Zero-point isotope shift between ²⁰⁸Pb³⁵Cl and ²⁰⁸Pb³⁷Cl

The ²Π state of ²⁰⁸Pb³⁵Cl, not rotating and with electron spin ignored, is modelled in cm⁻¹ on the whole line by

H = −0.951693 d²/dx² + V, V = 26560y² − 700y³ + 2000y⁴ − 500y⁵, y = 1 − e⁻ˣ < 1.

Here x = 1.3(r − 2.469) for a bond length r in Å, and the reduced mass 29.9355 u gives the kinetic coefficient K = 0.951693. V was fitted to CCSD(T)/def2-TZVPP energies from 2.27 to 2.81 Å (rms error 0.8 cm⁻¹ about its unrounded minimum) and made to keep a single well outside that range; the rounded numbers define H.

For ²⁰⁸Pb³⁷Cl (reduced mass 31.3871 u) V is the same and K = 0.907678. With E(K) the lowest eigenvalue, bound Δ = E(0.951693) − E(0.907678), and the rms spread of r in ²⁰⁸Pb³⁵Cl. All claims are about this model, not about experiment.

Bounds, including derived ones and any figure marked "at least", are rounded outwards (lower ones down, upper ones up). Percentages of Δ come from the printed bounds, and ⟨V⟩ is the printed upper bound less the kinetic energy.

Sturm's theorem gives V ≥ 26504(y − 3×10⁻⁵)² − 0.01, a Morse curve, so at each K used below

E(K) ≥ 0.99997√(26504K) − K/4 − 0.01.

This is 158.566 for ²⁰⁸Pb³⁵Cl and 154.861 for ²⁰⁸Pb³⁷Cl. The state exp(−px − be⁻ˣ) has kinetic energy Kp/2. For ²⁰⁸Pb³⁵Cl, p = 166.68 and b = 167.2 give 79.314095 and ⟨V⟩ ≈ 79.482312, so E ≤ 158.796407, with energy variance 0.1013. For ²⁰⁸Pb³⁷Cl, p = 170.68 and b = 171.2 give 77.461241 and ⟨V⟩ ≈ 77.623961, so E ≤ 155.085202, with energy variance 0.09375. From V ≥ 26500y² − 1, the next levels are at least 473.2 and 462.2. Temple's inequality subtracts 0.1013/314.40 and 0.09375/307.11, leaving the lower bounds 158.796084 and 155.084896.

Subtracting gives 3.48 ≤ Δ ≤ 3.94 with the Morse bound. But H is linear in K, so E(K) is concave, and the slope Δ/0.044015 lies between those of chords reaching a distance h further out on either side, to fictitious masses. Errors in E are then multiplied by 0.044015/h, while curvature costs more as h grows. With h = 0.1, the Morse formula gives E(1.051693) ≥ 166.677 and E(0.807678) ≥ 146.093, so

(166.677 − 158.796407)/0.1 ≤ Δ/0.044015 ≤ (155.085202 − 146.093)/0.1, or 3.46 ≤ Δ ≤ 3.96.

The table repeats this with three grades of bound on E, each also calculated at the fictitious masses. The last multiplies the trial state by a sextic in y (5 ms per mass), which gives [158.7963057, 158.7963058] and [155.0851061, 155.0851062] for the two real ones.

Δ from | Morse | Temple | Temple, 7 functions
subtraction | [3.48, 3.94] | [3.71088, 3.71152] | [3.7111995, 3.7111997]
h = 0.5 | [3.2, 4.6] | [3.2, 4.5] | [3.2, 4.5]
h = 0.1 | [3.46, 3.96] | [3.57, 3.87] | [3.57, 3.87]
h = 0.04 | [3.37, 4.04] | [3.62, 3.80] | [3.62, 3.80]
h = 0.009 | [2.5, 4.9] | [3.65, 3.77] | [3.65, 3.77]
h = 0.002 | [−2, 9] | [3.65, 3.77] | [3.665, 3.758]

With the Morse bound, subtraction (12% of Δ) beats the best chords (13%, at h = 0.1). With Temple's, subtraction (0.017% of Δ) beats the best chords (3.2%, at h = 0.009). With 7 functions, subtraction (5.4×10⁻⁶% of Δ) beats the best chords (2.5%, at h = 0.002). The table's best ends give 3.7111995 ≤ Δ ≤ 3.7111997 cm⁻¹. The harmonic rule √26560·(√0.951693 − √0.907678) = 3.72004 is too high by at least 0.0088; less the Morse term 0.044015/4 it is 3.70904, too low by at least 0.0021.

The slope dE/dK is ⟨−d²/dx²⟩. Chords to K = 0.951693 ± 0.001, with 11 functions, put it between 83.305 and 83.35, so Heisenberg's inequality gives Var x ≥ 1/(4·83.35). In the other direction, the sum rule Σₙ(Eₙ − E₀)|x₀ₙ|² = 0.951693 gives Var x ≤ 0.951693/(E₁ − E₀). From V ≥ 26500y² − 1, E₂ ≥ 787, and Lehmann's method with 10 functions proves E₁ − E₀ ≥ 316.206. Dividing by the scale 1.3 Å⁻¹, the rms spread of r in ²⁰⁸Pb³⁵Cl lies in [4.2128, 4.2201] pm. A grid solution has 4.2167 pm, with 0.32% of the sum rule beyond n = 1 (both uncertified). The harmonic value 4.20832 pm is too low by at least 0.0044 pm.

Gaps and ratios use the printed bounds unless stated. Intermediate decimals and uncertified values are each rounded from full precision, but the Morse term is subtracted from the harmonic rule as printed.